Choosing among the T1 and T2′ conditions

Example 1: BCl⁺ at 2.00 Å (doublet), in 6-31G

BCl⁺, with its nuclei 2.00 Å apart along z. We keep 9 electrons in 16 localized ROHF/6-31G orbitals of the doublet, and freeze 12 core electrons. Filled in Hartree–Fock: 1 = σ(B–Cl), 2 = s(Cl), 3 = px(Cl), 4 = py(Cl). Half filled: 5 = sp(B). Empty: 6 = px(B), 7 = py(B), 8 = σ*(B–Cl). Outer (empty, and beyond the valence shells): 9–12 = s, px, py, pz on B; 13–16 = s, px, py, pz on Cl.

H is the Hamiltonian in these orbitals, defined by its integrals rounded to doubles, and E₀ is its lowest doublet energy, in this finite basis and not the continuum. Energies are in millihartree, measured from the Hartree–Fock energy, rounded to −483.69133 hartree. Hartree–Fock means the solution that our iterations reach, which need not be the lowest. Bounds are proved, rounding errors included, and other numbers are only computed. The bounds are rounded outwards, and the windows between them come from the printed numbers. A solve can stop short of its optimum, usually by under 0.1 millihartree, so two solves of the same program can differ slightly.

A lower bound L comes from a semidefinite program that writes H − L as a sum of squares, plus terms that vanish at this electron number and spin. The P, Q and G conditions supply the squares O†O in which O is a sum of terms a_p a_q (P), of terms a†_p a†_q (Q), or of terms a†_p a_q and a constant (G). The T2′ condition supplies (C + u)†(C + u) + (C + v)(C + v)†, whose three-body parts cancel. Here C is a sum of cubic terms a†_p a_q a_r, and u and v are sums of single annihilators. The T1 condition supplies C†C + CC† with C a sum of terms a_p a_q a_r. We take the state with S_z = S, and call cubic terms doublet or quartet as they change S_z by ½ or 3/2. The quartet part of T2′ has no u or v, so it is plain T2. The dual program minimizes the energy over one- and two-electron density matrices that give the vanishing terms a zero mean and no allowed square a negative one. No real state need have these relaxed density matrices. A square's mean is a quadratic form in its coefficients, so each condition says that this form's matrix has no negative eigenvalue. To write it, we normal-order the terms with respect to Hartree–Fock, and count distinct products of spin-orbital operators as orthonormal.

An upper bound comes from a trial state, for which we try two or more choices of orbitals and starting point, suggested by a rough solve with the whole T2′ doublet, and keep the most promising. Apart from the bound, we compute the state's second-order perturbation correction, from a random sample of its terms if there are too many to sum.

A selected-CI trial state of about 200,000 determinants in natural orbitals gives E₀ ≤ −107.2, and second-order perturbation theory would lower its energy by less than 0.01. P, Q and G give E₀ ≥ −128.3, so the window between the bounds is 21.1 wide.

P, Q, G and the whole T2′ doublet give E₀ ≥ −108.4, a window of 1.2. All of T1 and the T2 quartet add less than 0.1 to that.

In full, the cubic conditions have 3840 rows (T1 doublet), 1120 rows (T1 quartet), 12032 rows (T2′ doublet) and 3840 rows (T2 quartet), one for each independent cubic term. We now start again without them, and add only some at a time, chosen by where their three orbital indices lie. Each round tries several additions, and keeps the one that gains most per new row. We stop after nine rounds, or sooner if we have fewer than four additions to try, or if what is left to gain is under 3% of the rise from our first bound to the whole T2′ doublet's. The sets of orbitals are these.
set | what it holds | orbitals
occupied | the filled and half-filled orbitals | 1–5
Cl | the orbitals that involve Cl | 1–4, 8, 13–16
empty | the empty orbitals | 6–16
correlated | the half-filled orbitals and those whose occupation changes most in the trial state | 1, 5–8

Before trying a change, we find the lowest and the fifth-lowest eigenvalue of the enlarged matrix at the present relaxed density matrices, in thousandths. A negative eigenvalue is a violation, and any above −0.05 is shown as 0.

For each cubic condition we consider all its rows, those with a repeated index, and those with at least one, two or three indices in each set. A round's candidates are the ones that would add at least 20 rows and at least 25% to our cubic rows, with only one of each size for each condition. If there are more than nine, we make a quick estimate of the lowest eigenvalue with each, and try the six with the lowest ratio of that to √(new rows), and three others at random.

Round 1. We try 9 of the 43 candidates.
addition | new rows | lowest eigenvalue | fifth
(a) T1 doublet, a repeated index | 480 | −2.5 | −1.0
(b) T2′ doublet, all three indices in the correlated set | 350 | −12.3 | −4.7
(c) T2′ doublet, at least two indices in the correlated set | 2770 | −25.0 | −14.3
(d) T2′ doublet, at least one index in the correlated set | 8160 | −34.6 | −19.4
(e) T2′ doublet, at least one index in the empty set | 11682 | −28.7 | −16.9
(f) T2′ doublet, a repeated index | 1952 | −23.1 | −6.0
(g) T2 quartet, all three indices in the correlated set | 100 | −4.1 | 0
(h) T2 quartet, at least two indices in the correlated set | 870 | −13.6 | −7.3
(i) T2 quartet, at least two indices in the Cl set | 2286 | −6.3 | −3.6
Gains (here and below, from the unrounded bounds), largest first: (e) 18.2, (d) 14.7, (c) 6.7, (f) 4.3, (i) 3.6, (h) 1.7, (b) 1.3, (g) 0.10, (a) 0.09.
We add (b), which gives E₀ ≥ −127.0, a window of 19.8.

Round 2, with 350 rows of T2′ doublet. We try 9 of the 44 candidates.
addition | new rows | lowest eigenvalue | fifth
(a) T1 quartet, at least two indices in the empty set | 880 | −2.1 | −0.3
(b) T2′ doublet, all three indices in the occupied set | 330 | −9.1 | −2.8
(c) T2′ doublet, at least two indices in the occupied set | 2648 | −14.1 | −10.5
(d) T2′ doublet, at least one index in the occupied set | 7882 | −23.8 | −13.3
(e) T2′ doublet, at least one index in the Cl set | 10774 | −23.3 | −13.5
(f) T2′ doublet, at least two indices in the correlated set | 2420 | −14.5 | −8.4
(g) T2′ doublet, a repeated index | 1782 | −11.6 | −4.7
(h) T2 quartet, at least two indices in the correlated set | 870 | −7.8 | −4.0
(i) T2 quartet, all three indices in the empty set | 1210 | 0 | 0
Gains, largest first: (e) 18.3, (d) 17.9, (c) 11.0, (f) 5.4, (g) 4.1, (b) 1.4, (h) 0.81, (a) 0.14, (i) 0.00.
We add (b), which gives E₀ ≥ −125.5, a window of 18.3.

Round 3, with 680 rows of T2′ doublet. We try 9 of the 37 candidates.
addition | new rows | lowest eigenvalue | fifth
(a) T1 doublet, at least one index in the empty set | 3740 | −3.6 | −2.7
(b) T1 quartet, at least two indices in the empty set | 880 | −1.1 | −0.3
(c) T2′ doublet, at least two indices in the correlated set | 2318 | −11.5 | −5.6
(d) T2′ doublet, at least one index in the correlated set | 7552 | −15.2 | −8.3
(e) T2′ doublet, all three indices in the Cl set | 1912 | −6.2 | −3.7
(f) T2′ doublet, at least one index in the Cl set | 10444 | −16.1 | −9.8
(g) T2′ doublet, all three indices in the empty set | 3800 | −2.0 | −1.2
(h) T2′ doublet, in full | 11352 | −16.7 | −9.8
(i) T2 quartet, at least two indices in the correlated set | 870 | −4.2 | −2.1
Gains, largest first: (h) 17.1, (f) 16.8, (d) 12.5, (e) 6.6, (c) 5.6, (a) 3.6, (g) 1.3, (i) 0.30, (b) 0.08.
We add (e), which gives E₀ ≥ −118.9, a window of 11.7.

Round 4, with 2592 rows of T2′ doublet. We try 9 of the 34 candidates.
addition | new rows | lowest eigenvalue | fifth
(a) T1 doublet, at least one index in the correlated set | 2630 | −1.9 | −1.2
(b) T1 quartet, at least two indices in the Cl set | 672 | −0.9 | −0.5
(c) T2′ doublet, at least two indices in the occupied set | 1626 | −6.0 | −3.8
(d) T2′ doublet, at least one index in the occupied set | 5988 | −10.7 | −6.3
(e) T2′ doublet, at least one index in the Cl set | 8532 | −10.5 | −6.6
(f) T2′ doublet, in full | 9440 | −11.0 | −6.9
(g) T2′ doublet, at least two indices in the correlated set | 2104 | −8.3 | −4.3
(h) T2′ doublet, at least one index in the correlated set | 6548 | −10.7 | −6.6
(i) T2 quartet, at least two indices in the empty set | 2970 | −1.0 | −0.8
Gains, largest first: (f) 10.5, (e) 10.2, (h) 10.1, (d) 10.0, (c) 6.3, (g) 6.3, (i) 0.42, (a) 0.40, (b) 0.06.
We add (c), which gives E₀ ≥ −112.6, a window of 5.4.

Round 5, with 4218 rows of T2′ doublet. We try 9 of the 23 candidates.
addition | new rows | lowest eigenvalue | fifth
(a) T1 doublet, at least two indices in the empty set | 2970 | 0 | 0
(b) T1 quartet, in full | 1120 | −0.7 | −0.2
(c) T2′ doublet, at least one index in the occupied set | 4362 | −4.2 | −1.8
(d) T2′ doublet, at least two indices in the Cl set | 3640 | −2.8 | −1.0
(e) T2′ doublet, at least one index in the Cl set | 6938 | −4.1 | −2.4
(f) T2′ doublet, in full | 7814 | −4.5 | −2.6
(g) T2′ doublet, at least two indices in the correlated set | 1594 | −3.4 | −1.5
(h) T2′ doublet, at least one index in the correlated set | 5234 | −4.4 | −2.5
(i) T2 quartet, at least two indices in the empty set | 2970 | −0.5 | −0.3
Gains, largest first: (f) 4.1, (h) 4.0, (e) 3.9, (c) 3.7, (g) 2.4, (d) 2.4, (i) 0.07, (b) 0.02, (a) 0.00.
We add (g), which gives E₀ ≥ −110.1, a window of 2.9.

Round 6, with 5812 rows of T2′ doublet. We try 9 of the 18 candidates.
addition | new rows | lowest eigenvalue | fifth
(a) T1 doublet, at least one index in the Cl set | 3546 | −0.9 | −0.7
(b) T1 doublet, at least two indices in the empty set | 2970 | 0 | 0
(c) T1 doublet, at least one index in the empty set | 3740 | −0.9 | −0.7
(d) T1 doublet, in full | 3840 | −0.9 | −0.7
(e) T2′ doublet, at least one index in the occupied set | 3360 | −0.7 | −0.6
(f) T2′ doublet, at least two indices in the Cl set | 3068 | −0.6 | −0.6
(g) T2′ doublet, all three indices in the empty set | 2860 | −0.4 | −0.2
(h) T2′ doublet, at least one index in the correlated set | 3640 | −0.8 | −0.7
(i) T2 quartet, at least one index in the Cl set | 3546 | −0.4 | −0.3
Gains, largest first: (e) 1.5, (h) 1.5, (f) 1.2, (g) 0.46, (a) 0.21, (d) 0.21, (c) 0.20, (i) 0.01, (b) 0.00.
We add (e), which gives E₀ ≥ −108.7, a window of 1.5.

Example 2: PCl at 4.55 Å (triplet), in 6-31G

The definitions and methods carry over from above, with every symbol now referring to this example.

PCl, with its nuclei 4.55 Å apart along z. We keep 12 electrons in 16 localized ROHF/6-31G orbitals of the triplet, and freeze 20 core electrons. Filled in Hartree–Fock: 1 = s(P), 2 = σ(P–Cl), 3 = s(Cl), 4 = px(Cl), 5 = py(Cl). Half filled: 6 = px(P), 7 = py(P). Empty: 8 = σ*(P–Cl). Outer (empty, and beyond the valence shells): 9–12 = s, px, py, pz on P; 13–16 = s, px, py, pz on Cl.

H is the Hamiltonian in these orbitals, defined by its integrals rounded to doubles, and E₀ is its lowest triplet energy, in this finite basis and not the continuum. Energies are in millihartree, measured from the Hartree–Fock energy, rounded to −799.99338 hartree.

A selected-CI trial state of about 100,000 determinants in atom-centred orbitals gives E₀ ≤ −185.7, and second-order perturbation theory would lower its energy by less than 0.01. P and G alone give E₀ ≥ −269.8, so the window between the bounds is 84.1 wide.

P, Q, G and the whole T2′ doublet give E₀ ≥ −189.5, a window of 3.8. With all of T1 and the T2 quartet as well, E₀ ≥ −187.6, a window of 1.9.

In full, the cubic conditions have 3840 rows (T1 doublet), 1120 rows (T1 quartet), 12032 rows (T2′ doublet) and 3840 rows (T2 quartet), one for each independent cubic term. The sets of orbitals are these.
set | what it holds | orbitals
occupied | the filled and half-filled orbitals | 1–7
Cl | the orbitals that involve Cl | 2–5, 8, 13–16
empty | the empty orbitals | 8–16
correlated | the half-filled orbitals and those whose occupation changes most in the trial state | 2, 6–8

We also try Q in every round until we add it.

Round 1. We try Q and 9 of the 42 candidates.
addition | new rows | lowest eigenvalue | fifth
(a) Q, in full | 496 | −358.7 | −13.6
(b) T1 doublet, all three indices in the occupied set | 294 | −196.5 | 0
(c) T1 doublet, at least two indices in the occupied set | 1554 | −299.0 | −297.2
(d) T1 doublet, a repeated index | 480 | −312.6 | −311.0
(e) T1 doublet, in full | 3840 | −358.9 | −358.0
(f) T2′ doublet, all three indices in the occupied set | 980 | −321.4 | −310.6
(g) T2′ doublet, a repeated index | 1952 | −384.1 | −340.2
(h) T2 quartet, all three indices in the occupied set | 294 | −120.0 | −63.4
(i) T2 quartet, at least one index in the occupied set | 3192 | −158.6 | −72.0
(j) T2 quartet, all three indices in the empty set | 648 | −0.2 | 0
Gains (here and below, from the unrounded bounds), largest first: (e) 70.5, (a) 63.2, (g) 50.5, (c) 39.4, (d) 36.9, (f) 32.3, (i) 21.6, (b) 9.9, (h) 5.7, (j) 0.00.
We add (a), which gives E₀ ≥ −206.7, a window of 21.0.

Round 2, with 496 rows of Q. We try 9 of the 42 candidates.
addition | new rows | lowest eigenvalue | fifth
(a) T1 doublet, all three indices in the empty set | 648 | 0 | 0
(b) T1 doublet, all three indices in the correlated set | 48 | −5.1 | −2.2
(c) T1 doublet, at least two indices in the correlated set | 576 | −6.1 | −5.1
(d) T1 doublet, a repeated index | 480 | −5.7 | −2.1
(e) T1 quartet, at least two indices in the correlated set | 152 | −3.9 | −0.6
(f) T1 quartet, at least one index in the correlated set | 680 | −5.1 | −3.4
(g) T2′ doublet, all three indices in the occupied set | 980 | −5.1 | −4.8
(h) T2′ doublet, at least two indices in the empty set | 7146 | −5.1 | −3.0
(i) T2′ doublet, a repeated index | 1952 | −7.3 | −5.8
Gains, largest first: (h) 4.1, (i) 3.1, (g) 0.65, (d) 0.42, (f) 0.21, (e) 0.04, (c) 0.02, (a) 0.00, (b) 0.00.
We add (i), which gives E₀ ≥ −203.6, a window of 17.9.

Round 3, with 496 rows of Q and 1952 rows of T2′ doublet. We try 9 of the 30 candidates.
addition | new rows | lowest eigenvalue | fifth
(a) T1 doublet, at least two indices in the correlated set | 576 | −5.1 | −1.9
(b) T1 doublet, at least one index in the correlated set | 2256 | −6.5 | −3.6
(c) T1 quartet, at least one index in the occupied set | 952 | −4.1 | −3.4
(d) T1 quartet, at least one index in the empty set | 1050 | −4.3 | −3.0
(e) T1 quartet, at least one index in the correlated set | 680 | −4.0 | −2.9
(f) T1 quartet, in full | 1120 | −4.4 | −3.4
(g) T2′ doublet, at least one index in the empty set | 9450 | −8.5 | −7.1
(h) T2 quartet, at least one index in the correlated set | 2256 | −2.7 | −2.2
(i) T2 quartet, in full | 3840 | −2.7 | −2.5
Gains, largest first: (g) 13.8, (i) 3.1, (b) 1.4, (h) 0.80, (f) 0.78, (d) 0.73, (c) 0.71, (e) 0.33, (a) 0.07.
We add (g), which gives E₀ ≥ −189.8, a window of 4.1.

Example 3: VCl⁺ at 5.35 Å (quartet), in 6-31G

The definitions and methods carry over from above, with every symbol now referring to this example.

VCl⁺, with its nuclei 5.35 Å apart along z. We keep 11 electrons in 26 localized ROHF/6-31G orbitals of the quartet, and freeze 28 core electrons. Filled in Hartree–Fock: 1 = dyz(V), 2 = s(Cl), 3 = px(Cl), 4 = py(Cl). Half filled: 5 = d(V), 6 = s(V), 7 = pz(Cl). Empty: 8 = dxy(V), 9 = dxz(V), 10 = d′(V). Outer (empty, and beyond the valence shells): 11–22 = s, px, py, pz, px′, py′, pz′, dxy, dyz, dz², dxz, dx²−y² on V; 23–26 = s, px, py, pz on Cl.

H is the Hamiltonian in these orbitals, defined by its integrals rounded to doubles, and E₀ is its lowest quartet energy, in this finite basis and not the continuum. Energies are in millihartree, measured from the Hartree–Fock energy, rounded to −1401.91551 hartree.

A selected-CI trial state of about 100,000 determinants in localized orbitals gives E₀ ≤ −145.0, and second-order perturbation theory would lower its energy by less than 0.01. P, Q and G give E₀ ≥ −185.6, so the window between the bounds is 40.6 wide.

P, Q, G and the whole T2′ doublet give E₀ ≥ −156.5, a window of 11.5. With all of T1 and the T2 quartet as well, E₀ ≥ −154.7, a window of 9.7.

In full, the cubic conditions have 16900 rows (T1 doublet), 5200 rows (T1 quartet), 52052 rows (T2′ doublet) and 16900 rows (T2 quartet), one for each independent cubic term. The sets of orbitals are these.
set | what it holds | orbitals
occupied | the filled and half-filled orbitals | 1–7
Cl | the orbitals that involve Cl | 2–4, 7, 23–26
valence | the valence orbitals | 1–10
correlated | the half-filled orbitals and those whose occupation changes most in the trial state | 1, 5–7, 10

Round 1. We try 9 of the 55 candidates.
addition | new rows | lowest eigenvalue | fifth
(a) T1 doublet, all three indices in the valence set | 900 | −65.1 | −64.6
(b) T1 doublet, all three indices in the correlated set | 100 | −12.1 | 0
(c) T1 quartet, all three indices in the valence set | 240 | −44.1 | −38.2
(d) T1 quartet, at least two indices in the correlated set | 440 | −43.4 | 0
(e) T2′ doublet, all three indices in the valence set | 2900 | −176.1 | −135.8
(f) T2′ doublet, at least two indices in the correlated set | 4970 | −148.9 | −31.6
(g) T2 quartet, all three indices in the valence set | 900 | −68.1 | −23.3
(h) T2 quartet, at least one index in the valence set | 13060 | −70.5 | −23.8
(i) T2 quartet, all three indices in the correlated set | 100 | 0 | 0
Gains (here and below, from the unrounded bounds), largest first: (e) 12.9, (f) 10.7, (a) 9.7, (h) 4.6, (g) 2.6, (c) 1.5, (d) 0.90, (b) 0.00, (i) 0.00.
We add (a), which gives E₀ ≥ −175.9, a window of 30.9.

Round 2, with 900 rows of T1 doublet. We try 9 of the 47 candidates.
addition | new rows | lowest eigenvalue | fifth
(a) T1 doublet, at least one index in the valence set | 12160 | −5.7 | −5.2
(b) T1 quartet, at least two indices in the Cl set | 1120 | −5.9 | −4.8
(c) T2′ doublet, all three indices in the valence set | 2900 | −53.4 | −28.8
(d) T2′ doublet, at least two indices in the valence set | 17140 | −57.1 | −31.8
(e) T2′ doublet, at least one index in the valence set | 40020 | −57.6 | −32.9
(f) T2′ doublet, at least two indices in the correlated set | 4970 | −40.6 | −3.5
(g) T2′ doublet, at least one index in the correlated set | 24710 | −55.1 | −27.2
(h) T2′ doublet, in full | 52052 | −57.6 | −32.9
(i) T2 quartet, all three indices in the occupied set | 294 | −3.4 | −0.5
Gains, largest first: (h) 20.3, (e) 20.1, (d) 17.9, (g) 8.2, (c) 3.3, (a) 3.1, (f) 2.5, (b) 0.01, (i) 0.01.
We add (c), which gives E₀ ≥ −172.6, a window of 27.6.

Round 3, with 900 rows of T1 doublet and 2900 rows of T2′ doublet. We try 9 of the 37 candidates.
addition | new rows | lowest eigenvalue | fifth
(a) T1 doublet, at least one index in the occupied set | 9520 | −4.6 | −3.1
(b) T1 doublet, in full | 16000 | −4.8 | −3.7
(c) T1 quartet, at least one index in the occupied set | 3262 | −5.0 | −1.3
(d) T1 quartet, at least two indices in the Cl set | 1120 | −4.7 | −0.4
(e) T1 quartet, at least two indices in the valence set | 1680 | −4.6 | −0.4
(f) T1 quartet, at least one index in the correlated set | 2540 | −4.9 | −1.2
(g) T2′ doublet, at least two indices in the occupied set | 6944 | −7.9 | −6.3
(h) T2′ doublet, all three indices in the Cl set | 1296 | −8.8 | −6.6
(i) T2 quartet, at least one index in the Cl set | 11392 | −6.7 | −2.9
Gains, largest first: (h) 9.7, (g) 8.7, (b) 2.7, (a) 2.2, (i) 1.9, (c) 0.02, (d) 0.02, (e) 0.01, (f) 0.00.
We add (h), which gives E₀ ≥ −162.9, a window of 17.9.

Round 4, with 900 rows of T1 doublet and 4196 rows of T2′ doublet. We try 9 of the 34 candidates.
addition | new rows | lowest eigenvalue | fifth
(a) T1 doublet, at least one index in the occupied set | 9520 | −4.2 | −3.0
(b) T1 quartet, at least one index in the occupied set | 3262 | −5.2 | −1.9
(c) T1 quartet, at least one index in the Cl set | 3568 | −5.3 | −1.9
(d) T1 quartet, at least two indices in the valence set | 1680 | −5.0 | −1.6
(e) T1 quartet, at least one index in the valence set | 4080 | −5.2 | −2.0
(f) T1 quartet, at least one index in the correlated set | 2540 | −4.8 | −1.5
(g) T1 quartet, in full | 5200 | −5.3 | −2.2
(h) T2′ doublet, at least one index in the valence set | 36000 | −6.0 | −5.6
(i) T2 quartet, at least one index in the occupied set | 10402 | −1.9 | −0.6
Gains, largest first: (h) 7.2, (a) 0.87, (i) 0.02, (b) 0.01, (c) 0.01, (d) 0.01, (e) 0.01, (f) 0.01, (g) 0.01.
We add (h), which gives E₀ ≥ −155.7, a window of 10.7.

Round 5, with 900 rows of T1 doublet and 40196 rows of T2′ doublet.
addition | new rows | lowest eigenvalue | fifth
(a) T1 doublet, at least one index in the Cl set | 10672 | −2.8 | −2.3
(b) T1 doublet, at least one index in the valence set | 12160 | −2.8 | −2.3
(c) T1 doublet, in full | 16000 | −2.8 | −2.3
(d) T2′ doublet, in full | 11856 | −0.1 | −0.1
(e) T2 quartet, at least one index in the occupied set | 10402 | −0.4 | −0.4
(f) T2 quartet, at least one index in the Cl set | 11392 | −0.4 | −0.4
(g) T2 quartet, at least one index in the valence set | 13060 | −0.4 | −0.4
(h) T2 quartet, in full | 16900 | −0.4 | −0.4
Gains, largest first: (c) 0.86, (b) 0.84, (a) 0.73, (d) 0.06, (e) 0.03, (f) 0.03, (g) 0.03, (h) 0.03.
We add (b), which gives E₀ ≥ −154.9, a window of 9.9.

Example 4: BS at 2.30 Å (doublet), in 6-31G

The definitions and methods carry over from above, with every symbol now referring to this example.

BS, with its nuclei 2.30 Å apart along z. We keep 9 electrons in 16 localized ROHF/6-31G orbitals of the doublet, and freeze 12 core electrons. Filled in Hartree–Fock: 1 = σ(B–S), 2 = s(S), 3 = px(S), 4 = py(S). Half filled: 5 = σ′(B–S). Empty: 6 = px(B), 7 = py(B), 8 = σ*(B–S). Outer (empty, and beyond the valence shells): 9–12 = s, px, py, pz on B; 13–16 = s, px, py, pz on S.

H is the Hamiltonian in these orbitals, defined by its integrals rounded to doubles, and E₀ is its lowest doublet energy, in this finite basis and not the continuum. Energies are in millihartree, measured from the Hartree–Fock energy, rounded to −421.99934 hartree.

A selected-CI trial state of about 200,000 determinants in localized orbitals gives E₀ ≤ −141.8, and second-order perturbation theory would lower its energy by 0.02. P, Q and G give E₀ ≥ −187.1, so the window between the bounds is 45.3 wide.

P, Q, G and the whole T2′ doublet give E₀ ≥ −146.9, a window of 5.1. With all of T1 and the T2 quartet as well, E₀ ≥ −146.4, a window of 4.6.

In full, the cubic conditions have 3840 rows (T1 doublet), 1120 rows (T1 quartet), 12032 rows (T2′ doublet) and 3840 rows (T2 quartet), one for each independent cubic term. The sets of orbitals are these.
set | what it holds | orbitals
occupied | the filled and half-filled orbitals | 1–5
empty | the empty orbitals | 6–16
S | the orbitals that involve S | 1–5, 8, 13–16
correlated | the half-filled orbitals and those whose occupation changes most in the trial state | 1, 4–8

Round 1. We try 9 of the 53 candidates.
addition | new rows | lowest eigenvalue | fifth
(a) T1 doublet, all three indices in the empty set | 1210 | 0 | 0
(b) T1 doublet, all three indices in the correlated set | 180 | −18.2 | −12.3
(c) T1 quartet, all three indices in the S set | 240 | −9.0 | −0.7
(d) T1 quartet, all three indices in the correlated set | 40 | −8.1 | 0
(e) T1 quartet, at least two indices in the correlated set | 340 | −19.8 | −9.6
(f) T2′ doublet, all three indices in the correlated set | 612 | −45.5 | −27.8
(g) T2 quartet, all three indices in the occupied set | 100 | −10.7 | −0.8
(h) T2 quartet, all three indices in the correlated set | 180 | −18.6 | −11.8
(i) T2 quartet, at least two indices in the correlated set | 1200 | −31.3 | −21.8
Gains (here and below, from the unrounded bounds), largest first: (f) 7.5, (i) 4.5, (b) 1.5, (h) 1.3, (e) 0.43, (c) 0.12, (d) 0.07, (g) 0.06, (a) 0.00.
We add (f), which gives E₀ ≥ −179.6, a window of 37.8.

Round 2, with 612 rows of T2′ doublet. We try 9 of the 48 candidates.
addition | new rows | lowest eigenvalue | fifth
(a) T1 doublet, at least one index in the occupied set | 2630 | −17.6 | −9.3
(b) T1 quartet, at least one index in the correlated set | 880 | −9.3 | −3.2
(c) T2′ doublet, all three indices in the occupied set | 278 | −19.0 | −8.5
(d) T2′ doublet, at least two indices in the occupied set | 2464 | −32.5 | −25.3
(e) T2′ doublet, at least one index in the occupied set | 7620 | −44.9 | −30.9
(f) T2′ doublet, at least one index in the empty set | 11142 | −36.5 | −27.3
(g) T2′ doublet, at least two indices in the correlated set | 3180 | −29.3 | −21.3
(h) T2′ doublet, a repeated index | 1700 | −21.9 | −17.1
(i) T2 quartet, at least two indices in the correlated set | 1200 | −20.3 | −9.8
Gains, largest first: (e) 31.0, (f) 29.8, (d) 18.0, (g) 12.2, (h) 8.4, (c) 3.3, (a) 3.2, (i) 1.1, (b) 0.30.
We add (c), which gives E₀ ≥ −176.4, a window of 34.6.

Round 3, with 890 rows of T2′ doublet. We try 9 of the 44 candidates.
addition | new rows | lowest eigenvalue | fifth
(a) T1 quartet, in full | 1120 | −6.9 | −1.8
(b) T2′ doublet, at least two indices in the occupied set | 2186 | −25.0 | −15.2
(c) T2′ doublet, at least one index in the occupied set | 7342 | −32.2 | −25.2
(d) T2′ doublet, all three indices in the S set | 2446 | −14.9 | −10.1
(e) T2′ doublet, at least two indices in the S set | 7506 | −27.8 | −23.0
(f) T2′ doublet, at least two indices in the correlated set | 3024 | −23.3 | −15.9
(g) T2′ doublet, at least one index in the correlated set | 8262 | −30.8 | −24.4
(h) T2′ doublet, a repeated index | 1584 | −12.9 | −6.0
(i) T2 quartet, at least two indices in the correlated set | 1200 | −14.8 | −3.8
Gains, largest first: (c) 27.7, (e) 25.7, (g) 24.2, (b) 14.7, (d) 12.5, (f) 12.1, (h) 5.9, (i) 0.42, (a) 0.18.
We add (b), which gives E₀ ≥ −161.6, a window of 19.8.

Round 4, with 3076 rows of T2′ doublet. We try 9 of the 37 candidates.
addition | new rows | lowest eigenvalue | fifth
(a) T1 doublet, all three indices in the empty set | 1210 | 0 | 0
(b) T1 doublet, at least two indices in the correlated set | 1200 | −5.2 | −1.5
(c) T2′ doublet, at least one index in the occupied set | 5156 | −11.0 | −8.0
(d) T2′ doublet, all three indices in the empty set | 3800 | −3.2 | −2.3
(e) T2′ doublet, all three indices in the S set | 1424 | −6.6 | −4.5
(f) T2′ doublet, at least two indices in the correlated set | 2076 | −8.3 | −5.5
(g) T2′ doublet, at least one index in the correlated set | 6348 | −11.9 | −8.2
(h) T2′ doublet, a repeated index | 1216 | −6.5 | −3.6
(i) T2 quartet, in full | 3840 | −3.7 | −2.5
Gains, largest first: (g) 13.1, (c) 13.0, (f) 6.8, (e) 6.6, (h) 4.7, (d) 3.2, (i) 1.1, (b) 0.20, (a) 0.00.
We add (e), which gives E₀ ≥ −155.1, a window of 13.3.

Round 5, with 4500 rows of T2′ doublet. We try 9 of the 25 candidates.
addition | new rows | lowest eigenvalue | fifth
(a) T1 doublet, at least two indices in the S set | 2640 | −4.2 | −2.3
(b) T1 doublet, at least two indices in the correlated set | 1200 | −3.9 | −0.2
(c) T2′ doublet, at least one index in the occupied set | 4080 | −7.4 | −3.8
(d) T2′ doublet, at least two indices in the S set | 3896 | −6.3 | −2.8
(e) T2′ doublet, at least one index in the S set | 6940 | −8.2 | −4.5
(f) T2′ doublet, at least two indices in the correlated set | 1812 | −6.7 | −3.6
(g) T2′ doublet, at least one index in the correlated set | 5380 | −8.3 | −4.7
(h) T2 quartet, at least two indices in the empty set | 2970 | −1.1 | −0.4
(i) T2 quartet, at least one index in the empty set | 3740 | −1.9 | −1.2
Gains, largest first: (g) 7.9, (e) 7.8, (c) 6.8, (f) 5.5, (d) 4.4, (a) 0.53, (i) 0.37, (b) 0.13, (h) 0.12.
We add (f), which gives E₀ ≥ −149.5, a window of 7.7.

Round 6, with 6312 rows of T2′ doublet. We try 9 of the 19 candidates.
addition | new rows | lowest eigenvalue | fifth
(a) T1 doublet, at least one index in the occupied set | 2630 | −3.6 | −2.1
(b) T1 doublet, at least one index in the empty set | 3740 | −4.5 | −2.6
(c) T1 doublet, at least two indices in the S set | 2640 | −3.4 | −2.1
(d) T1 doublet, at least one index in the S set | 3660 | −4.5 | −2.7
(e) T1 doublet, at least one index in the correlated set | 2940 | −4.0 | −1.2
(f) T1 doublet, in full | 3840 | −4.5 | −2.7
(g) T2′ doublet, in full | 5720 | −1.7 | −1.2
(h) T2′ doublet, at least two indices in the S set | 3000 | −1.0 | −0.8
(i) T2 quartet, at least one index in the empty set | 3740 | −1.1 | −0.4
Gains, largest first: (g) 2.6, (h) 1.6, (f) 0.58, (d) 0.57, (b) 0.55, (c) 0.40, (a) 0.33, (e) 0.24, (i) 0.03.
We add (h), which gives E₀ ≥ −148.0, a window of 6.2.

Round 7, with 9312 rows of T2′ doublet. We try 9 of the 15 candidates.
addition | new rows | lowest eigenvalue | fifth
(a) T1 doublet, at least one index in the occupied set | 2630 | −3.3 | −1.9
(b) T1 doublet, at least one index in the empty set | 3740 | −4.1 | −2.5
(c) T1 doublet, at least two indices in the S set | 2640 | −3.1 | −2.0
(d) T1 doublet, at least one index in the S set | 3660 | −4.1 | −2.5
(e) T1 doublet, at least one index in the correlated set | 2940 | −3.8 | −1.2
(f) T1 doublet, in full | 3840 | −4.1 | −2.5
(g) T2 quartet, at least one index in the empty set | 3740 | −1.4 | −0.1
(h) T2 quartet, at least two indices in the S set | 2640 | −1.2 | −0.1
(i) T2 quartet, in full | 3840 | −1.4 | −0.8
Gains, largest first: (d) 0.48, (f) 0.48, (b) 0.45, (c) 0.34, (a) 0.27, (e) 0.21, (g) 0.01, (i) 0.01, (h) 0.00.
We add (d), which gives E₀ ≥ −147.5, a window of 5.7.